Quantum free energy of scalar vibrations on the edge-decorated diamond lattice with two types of bond at T = 1/8

The infinite edge-decorated diamond lattice has sites A to F in each cell (r₁,r₂,r₃). With a bare letter meaning cell 0, the bonds of type 1 are the translates of A–B, A–F(0,0,−1), B–C, B–D, C–F(0,−1,0) and D–F; those of type 2 are the translates of B–E(−1,0,0) and E–F. Each site has one displacement u, with mass 1 and a pinning energy (1/2)u². Bonds have energy ½κ(u − u′)², with κ = 3 on type 1 and 1 on type 2. With ħ and Boltzmann's constant 1, bound W, the excess of the quantum over the classical free energy per mode.

Bounds are rounded outwards (lower ones down, upper ones up), and the gaps between them come from the printed numbers.

W is the mean of g = T ln(sinh y/y), y = 4√x, over the eigenvalues x = ω² of D, the matrix of force constants. As a sum of T ln(1 + x/ν²) over Matsubara frequencies ν, g(x) has derivatives of alternating sign. The absolute entries of D map the site weights (3, 5, 3, 3, 1, 5) to (51, 83, 51, 51, 13, 83), at most 17 times as much, so x ≤ 17, and pinning gives x ≥ 1.

Summing the squares in a row of Dᵏ gives the diagonal of D²ᵏ.
At A, C and D, D²: 7² + 2×3² = 67; D⁴: 67² + 2×54² + 4×9² + 2×3² = 10663; D⁶: 2×852² + 793² + 4×225² + 2×63² + 4×27² + 2×3² = 2294029.
At B and F, D²: 11² + 3×3² + 1² = 149; D⁴: 149² + 3×54² + 14² + 3×9² + 1² = 31389; D⁶: 2139² + 3×852² + 3×261² + 192² + 6×27² + 25² + 3×9² + 3×3² = 6999529.
At E, D²: 3² + 2×1² = 11; D⁴: 2×14² + 11² + 6×3² = 567; D⁶: 2×192² + 6×63² + 61² + 6×9² = 101749; D⁸: 2×2740² + 6×1044² + 567² + 6×288² + 12×27² + 6×9² = 22383203.

For k = 0, 1, …, the moments mₖ = ⟨xᵏ⟩ begin 1, 23/3, 85, 3359/3, 15889, 700523/3, 3497149, 158997155/3. The means of (17 − x)xᵏ begin 28/3, 136/3, 976/3, 9436/3, 109816/3, 1417444/3. Those of (x − 1)xᵏ begin 20/3, 232/3, 3104/3, 44308/3, 652856/3, 9790924/3, and with both factors 36, 280, 2820, 33460.

A Gauss, Radau or Lobatto rule replaces the spectrum by a few weighted nodes with the same moments up to order K, fixing none, one or both ends of x's range as nodes. The others are the roots of a polynomial that is orthogonal under the weight which vanishes at those ends. The rule integrates a Hermite interpolant of g, whose remainder has one sign, so rules with a node at 1 give lower bounds and the others upper bounds.
K = 1: Lobatto gives (7/12) g(1) + (5/12) g(17) ≈ 0.1400 + 0.6769, so W ≥ 0.816.
   Gauss gives g(23/3), so W ≤ 0.998.
K = 2: Radau gives (59/159) g(1) + (100/159) g(58/5) ≈ 0.089 + 0.811, so W ≥ 0.900.
   Radau gives (196/255) g(34/7) + (59/255) g(17) ≈ 0.5713 + 0.3759, so W ≤ 0.948.
K = 3: Lobatto gives (46/183) g(1) + 0.57594 g(70/9) + (43/249) g(17) ≈ 0.0603 + 0.5796 + 0.2805, so W ≥ 0.920.
   Gauss, from the roots of 59x² − 1053x + 3058, gives 0.6192 g(3.651) + 0.3808 g(14.20) ≈ 0.381 + 0.555, so W ≤ 0.936.
K = 4: Radau, from the roots of 172x² − 3459x + 13430, gives 0.1509 g(1) + 0.5310 g(5.257) + 0.3181 g(14.85) ≈ 0.0362 + 0.4156 + 0.4766, so W ≥ 0.9284.
   Radau, from the roots of 184x² − 2739x + 6890, gives 0.5448 g(3.206) + 0.34184 g(11.680) + 0.1134 g(17) ≈ 0.3065 + 0.4428 + 0.1842, so W ≤ 0.9335.
K = 5: Lobatto, from the roots of 289x² − 5187x + 17705, gives 0.11773 g(1) + 0.51471 g(4.5842) + 0.29128 g(13.364) + 0.076282 g(17) ≈ 0.0283 + 0.3682 + 0.4095 + 0.1239, so W ≥ 0.9299.
   Gauss, from the roots of 1531x³ − 39148x² + 272192x − 473435, gives 0.4152 g(2.635) + 0.31014 g(7.7053) + 0.27465 g(15.230) ≈ 0.2039 + 0.3103 + 0.4178, so W ≤ 0.9320.
K = 6: Radau, from the roots of 6635x³ − 193208x² + 1653211x − 3890545, gives 0.08648 g(1) + 0.464058 g(3.87375) + 0.205418 g(9.80016) + 0.2440444 g(15.44561) ≈ 0.020758 + 0.296776 + 0.238835 + 0.374372, so W ≥ 0.93074.
   Radau, from the roots of 30155x³ − 695492x² + 4236127x − 6494845, gives 0.340624 g(2.34283) + 0.34211 g(6.4352) + 0.2676 g(14.29) + 0.0496193 g(17) ≈ 0.154021 + 0.305194 + 0.391754 + 0.080609, so W ≤ 0.93158.

Gaps are relative to the last row's midpoint, W ≈ 0.931, and some odd K are skipped.
K | W ≥ | W ≤ | gap/W
6 | 0.93074 | 0.93158 | 0.090%
7 | 0.93108 | 0.93144 | 0.039%
8 | 0.93124 | 0.93139 | 0.016%
10 | 0.931297 | 0.931328 | 0.0033%
12 | 0.9313146 | 0.9313207 | 0.00066%
14 | 0.9313168 | 0.9313183 | 0.00016%
15 | 0.93131730 | 0.93131801 | 7.6×10⁻⁵%
These rules and 16 exact moments took 0.2 s. The Wigner–Kirkwood series begins 23/9 − 136/9 + 1719808/8505 − 16270336/4725 ≈ −3254, with growing terms. At K = 8, knowing only x ≤ 34 gives W ≤ 0.93142, and having no ceiling W ≤ 0.93144, which multiply the gap by 1.2 and 1.3. A floor of 0 in place of 1 gives W ≥ 0.93105, which multiplies it by 2.3.

Doubling the mass of every E changes the moments to 1, 89/12, 2005/24, 53183/48, 1510385/96, …, and K = 15 then gives 0.8970590 ≤ W′ ≤ 0.8970613. The reduced isotopic partition-function ratio r per E has ln r = 6(W − W′)/T, so 1.64428 ≤ ln r ≤ 1.64444, where Bigeleisen and Mayer's first-order formula gives 4.00.